The magnetization curve of the spin-½ Heisenberg chain of linked three-pointed stars

Each cell n ∈ ℤ has spins aₙ, bₙ, cₙ and dₙ of length ½ (ħ = 1), and

H = H₀ − h Sᶻ_total, with H₀ = Σₙ [aₙ·bₙ + bₙ·cₙ + bₙ·dₙ − dₙ·aₙ₊₁].

Bound M, the ground state's Sᶻ per cell, for h ≥ 0.

Bounds on energies, M and h are rounded outwards (lower ones down, upper ones up). Widths come from the printed bounds.

Let e(h) be the ground-state energy per cell. At h = 1.6, the translates of

K = 0.2 a₁·b₁ + 0.8 a₂·b₂ + b₁·c₁ + b₁·d₁ − d₁·a₂ − 0.1 aᶻ₁ − 1.5 aᶻ₂ − 1.1 bᶻ₁ − 0.5 bᶻ₂ − 1.6 cᶻ₁ − 1.6 dᶻ₁

add up to H. The lowest sectors of K begin at −2.863 for total Sᶻ = 0 (20 states), −3.04924 for 1 (15), −3.043 for 2 (6) and −2.7 for 3 (1). So e(1.6) ≥ −3.0493.

Below, L ≤ e comes in the same way from clusters of up to ten spins, with the best added operator that cancels between translates. These are separate certificates, which are not printed, and L(1.6) = −3.04646 improves on the bound from K. A matrix-product state with ⟨H₀⟩ ≤ ε and magnetization m (both rounded safely) gives e ≤ U = ε − hm, rounded up. Reversing all spins shows that M ≥ 0 for h > 0. A ground state at h is a trial state at h′, so (h′ − h)M ≤ U(h) − L(h′), and the best h′ on each side gives the last column. A cluster certificate proves M = 2 for h > 2.001.

h | ε | m | U | L | proved M
0 | −1.44638 | 1 | −1.44638 | −1.44657 | within ±1.01
0.2 | −1.44638 | 1 | −1.64638 | −1.64652 | 0.9990 to 1.0001
0.4 | −1.44638 | 1 | −1.84638 | −1.84649 | 0.99952 to 1.00007
0.6 | −1.44638 | 1 | −2.04638 | −2.04648 | 0.99968 to 1.00008
0.8 | −1.44638 | 1 | −2.24638 | −2.24646 | 0.99976 to 1.00010
1 | −1.44638 | 1 | −2.44638 | −2.44646 | 0.99982 to 1.00014
1.2 | −1.44638 | 1 | −2.64638 | −2.64645 | 0.99986 to 1.00020
1.4 | −1.44638 | 1 | −2.84638 | −2.84645 | 0.99989 to 1.00040
1.6 | −1.44638 | 1 | −3.04638 | −3.04646 | 0.99990 to 1.00080
1.8 | −1.44638 | 1 | −3.24638 | −3.24654 | 0.99 to 1.27
2 | 0.50001 | 2 | −3.49999 | −3.50001 | 1.26 to 2
2.2 | 0.5 | 2 | −3.9 | −3.9 | 2

The trial energy −1.44638 − h exceeds L(0) by at most 0.00019 and L(1.6) by at most 0.00008, so 1 − 0.00019/h ≤ M ≤ 1 + 0.00008/(1.6 − h) in between. For 0.45 ≤ h ≤ 1.35, this keeps M within 0.99957 to 1.00032, where 1 is 1/2 of saturation. The trial state at h = 0 has, averaged over n, ⟨aᶻₙ⟩ = 0.438, ⟨bᶻₙ⟩ = −0.282, ⟨cᶻₙ⟩ = 0.406, ⟨dᶻₙ⟩ = 0.438, ⟨aₙ·bₙ⟩ = −0.388, ⟨bₙ·cₙ⟩ = −0.458, ⟨bₙ·dₙ⟩ = −0.388 and ⟨dₙ·aₙ₊₁⟩ = 0.213.

At h = 1, the rows 0.2 and 1.6 give (−1.64652 + 2.44638)/0.8 ≤ M ≤ (−2.44638 + 3.04646)/0.6. That interval depends on the cluster (a run of sites in the order a₁, b₁, c₁, d₁, a₂, …) as follows. The row a₁…b₂ beats the −3.0493 of K on the same cluster, because K has only simple weights and no other added operator.

best of up to three clusters of each length, by the sum of both L | L(0.2) | L(1.6) | M(1) | width, as a part of saturation | time
a₁…a₂ | −1.66 | −3.074 | 0.982 to 1.047 | 3.3% | 0.1 s
a₁…b₂ | −1.66 | −3.0481 | 0.982 to 1.003 | 1.1% | 0.2 s
c₁…a₃ | −1.6498 | −3.0531 | 0.995 to 1.012 | 0.85% | 0.2 s
b₁…a₃ | −1.6476 | −3.0476 | 0.9984 to 1.0021 | 0.19% | 0.5 s
a₁…a₃ | −1.64667 | −3.04666 | 0.99963 to 1.00047 | 0.042% | 2 s
first table (up to 10 spins) | −1.64652 | −3.04646 | 0.99982 to 1.00014 | 0.016% | 7 s

The rounded table can't prove an exactly flat plateau, but it limits how wide one can be. A state of magnetization M has ⟨H₀⟩ ≥ L + hM for every row of the first table. To be a ground state it must lie at or below every trial energy, which is possible only between the fields listed here for chosen values of M.

M | ⟨H₀⟩ ≥ | lowest h | highest h
0 | −1.44657 | 0 | (−1.44638 + 1.44657)/1 ≤ 0.01
1 | −1.44645 | 0 | (0.5 + 1.44645)/(2 − 1) ≤ 1.95